CH⁶⁺ at a bond length of 1.5, 5gδ state: a lower bound for an excited state, by cutting at its nodes

An electron moves around two fixed nuclei on the z axis: A, of charge 6, at z = −0.75, and B, of charge 1, at z = 0.75. Its distances are a from A and b from B. In atomic units, without the constant Coulomb energy between A and B,
  H = −∇²/2 + V, with V = −6/a − 1/b.
Use the prolate spheroidal coordinates λ = 2(a + b)/3 and μ = 2(a − b)/3, and let p = λ² − μ², so that λ ≥ 1, −1 ≤ μ ≤ 1 and V = 20μ/(3p) − 28λ/(3p). The eigenfunctions with angular momentum 2 about the axis can be taken to be (x + iy)² times a function of λ times a function of μ. E is the energy of the one with no nodes in λ and two nodes in μ, named here by its united-atom limit. Numerically, E ≈ −0.984897 (computed). The task is to prove E ≥ −0.9855 without a basis set.

With the factor (x + iy)² taken out, 1.125p(H + 0.9855) acts as the sum of
  L = −(λ² − 1)∂²/∂λ² − 6λ∂/∂λ + 1.1086875λ² − 10.5λ and
  M = −(1 − μ²)∂²/∂μ² + 6μ∂/∂μ + 7.5μ − 1.1086875μ².
Let F be L's eigenvalue with no nodes, and G be M's with two nodes. If −0.9855 is replaced by a higher energy, F + G falls, because p > 0, and it vanishes at E. So the claim is that F + G ≥ 0. Numerically F ≈ −13.6859 and G ≈ 13.6997, so the two lower bounds can afford to lose 0.0138 between them.

To bound an eigenvalue with n nodes, cut the range at any n points. Vanishing there is n conditions, so by the min–max principle the eigenvalue is at least the lowest of the pieces' own lowest eigenvalues, for functions that vanish at the cuts. Nothing is lost if the cuts are at the true nodes. By Barta's inequality, a piece's lowest eigenvalue is at least the infimum of w = Lφ/φ, or Mφ/φ, for any smooth φ that is positive inside it. Take φ to be exp(−S) times a factor that vanishes at the cuts, with separate coefficients in S on each piece. Each round works on one variable, and first tries moving its cuts, if any are free to move. If there are none, or that wins back too little of the loss, it adds a term instead. The terms to try are drawn at random from a short list, with some constants sized from the computed mean of λ. They are judged by the total over the pieces, since moving the cuts can share out a gain. Optimized values are only computed. The losses come from the printed numbers, as does the final percentage, which is rounded up.

λ needs no cut.
On λ ≥ 1, with φ = exp(−αλ),
  w = −α²(λ² − 1) + (6α − 10.5)λ + 1.1086875λ².
The best choice is α ≈ 0.651, for which inf w ≈ −15.45.

First cut μ at the nodes of the united atom's spherical harmonic, μ = −0.38 and 0.38. With only μ in S, some piece has no bound (computed), so include μ² too.
On −1 ≤ μ ≤ −0.38, with φ = (−0.38 − μ) exp(−αμ − βμ²),
  w = 2β(1 − μ²) + (7.5 − 6α)μ − (12β + 1.1086875)μ² − 2α(1 − μ²)/(−0.38 − μ) − 6μ/(−0.38 − μ) − 4βμ(1 − μ²)/(−0.38 − μ) − (1 − μ²)(α + 2βμ)².
The best choice is α ≈ 1.35 and β ≈ 0.104, for which inf w ≈ 7.9.
On −0.38 ≤ μ ≤ 0.38, with φ = (0.38 + μ)(0.38 − μ) exp(−αμ − βμ²),
  w = 2β(1 − μ²) + (7.5 − 6α)μ − (12β + 1.1086875)μ² − (14μ² − 2)/((0.38 + μ)(0.38 − μ)) − 4αμ(1 − μ²)/((0.38 + μ)(0.38 − μ)) − 8βμ²(1 − μ²)/((0.38 + μ)(0.38 − μ)) − (1 − μ²)(α + 2βμ)².
The best choice is α ≈ 0.152 and β ≈ −0.223, for which inf w ≈ 13.3.
On 0.38 ≤ μ ≤ 1, with φ = (μ − 0.38) exp(−αμ − βμ²),
  w = 2β(1 − μ²) + (7.5 − 6α)μ − (12β + 1.1086875)μ² + 2α(1 − μ²)/(μ − 0.38) + 6μ/(μ − 0.38) + 4βμ(1 − μ²)/(μ − 0.38) − (1 − μ²)(α + 2βμ)².
The best choice is α ≈ −1.413 and β ≈ 0.4828, for which inf w ≈ 18.8.

Round 1. The bounds lose 1.8 on F and 5.8 on G, so work on G. The lowest piece is −1 ≤ μ ≤ −0.38. A piece's level rises as it shrinks, so adjust the cuts numerically, towards equal bounds. Rounded, the new cuts are at μ = −0.522 and 0.206, and inf w on the pieces is 13.604, 13.595 and 13.594.

Round 2. The bounds lose 1.8 on F and 0.11 on G, so work on F. The best S is about 0.65λ, for which w is −6.5, −11.5, −15.4, 9.2 and 199.3 at λ = 1.2, 2.4, 4.8, 10.8 and 22.5. Try another term in S:
  term | inf w
  λ² | not tried, as it would send w to −∞ for large λ
  1/(5 + λ) | −13.926
  λ³ | not tried, as it would send w to −∞ for large λ
  1/(1 + λ) | −14.022
  ln(5 + λ) | −14.569
Keep 1/(5 + λ), so that S = αλ + β/(5 + λ).

Round 3. The bounds lose 0.24 on F and 0.11 on G, so work on F. The best S is about 1.006λ + 33.3/(5 + λ), for which w is −9.88, −13.06, −13.89, −13.64 and −11.04 at λ = 1.2, 2.4, 4.8, 10.8 and 22.5. Try another term in S:
  term | inf w
  1/(1 + λ) | −13.7027
  ln(5 + λ) | −13.7619
  λ³ | not tried, as it would send w to −∞ for large λ
  λ² | not tried, as it would send w to −∞ for large λ
  ln(λ) | −13.6867
Keep ln(λ), so that S = αλ + β/(5 + λ) + γ ln(λ).

Round 4. The bounds lose 0.0008 on F and 0.11 on G, so work on G. An attempt to move the cuts gains little. The piece whose bound is furthest below its own computed level is 0.206 ≤ μ ≤ 1, where the best S is about −0.481μ + 0.27μ², for which w is 22.07, 13.81, 13.62, 13.74 and 13.68 at μ = 0.25, 0.42, 0.6, 0.78 and 0.94. Try another term in S:
  term | inf w on each piece
  μ³ | 13.687, 13.598, 13.737
  1/(2 − μ) | 13.691, 13.598, 13.717
  ln(2 + μ) | 13.682, 13.597, 13.745
Keep ln(2 + μ), which has the highest total, so that S = αμ + βμ² + γ ln(2 + μ).

Round 5. The bounds lose 0.0008 on F and 0.10 on G, so work on G. The lowest piece is −0.522 ≤ μ ≤ 0.206. A piece's level rises as it shrinks, so adjust the cuts numerically, towards equal bounds. Rounded, the new cuts are at μ = −0.52216 and 0.20373, and inf w on the pieces is 13.6904, 13.6905 and 13.6904.

The bounds are now about −13.6867 and 13.6904, whose sum is safely positive. So it is enough to prove F ≥ −13.689 and G ≥ 13.689. On each piece, try subsets of the terms, and keep the fewest that leave room for rounding. Round their coefficients one at a time, optimizing the rest again. With these rounded coefficients, each piece's inequality is one for a polynomial on an interval, and is proved by Bernstein subdivision:
  λ ≥ 1: φ = exp(−S) with S = 1.0398λ + 4.3/(5 + λ) − 1.63 ln(λ) gives w ≥ −13.689
  −1 ≤ μ ≤ −0.52216: φ = (−0.52216 − μ) exp(−S) with S = 1.972μ + 1.16μ² + 2 ln(2 + μ) gives w ≥ 13.689
  −0.52216 ≤ μ ≤ 0.20373: φ = (0.20373 − μ)(0.52216 + μ) exp(−S) with S = 0.76559μ − 0.0295μ² − 0.03 ln(2 + μ) gives w ≥ 13.689
  0.20373 ≤ μ ≤ 1: φ = (μ − 0.20373) exp(−S) with S = 5.544μ − 0.596μ² − 13 ln(2 + μ) gives w ≥ 13.689
Hence F + G ≥ 0, and E ≥ −0.9855, which is within 0.062% of the computed E.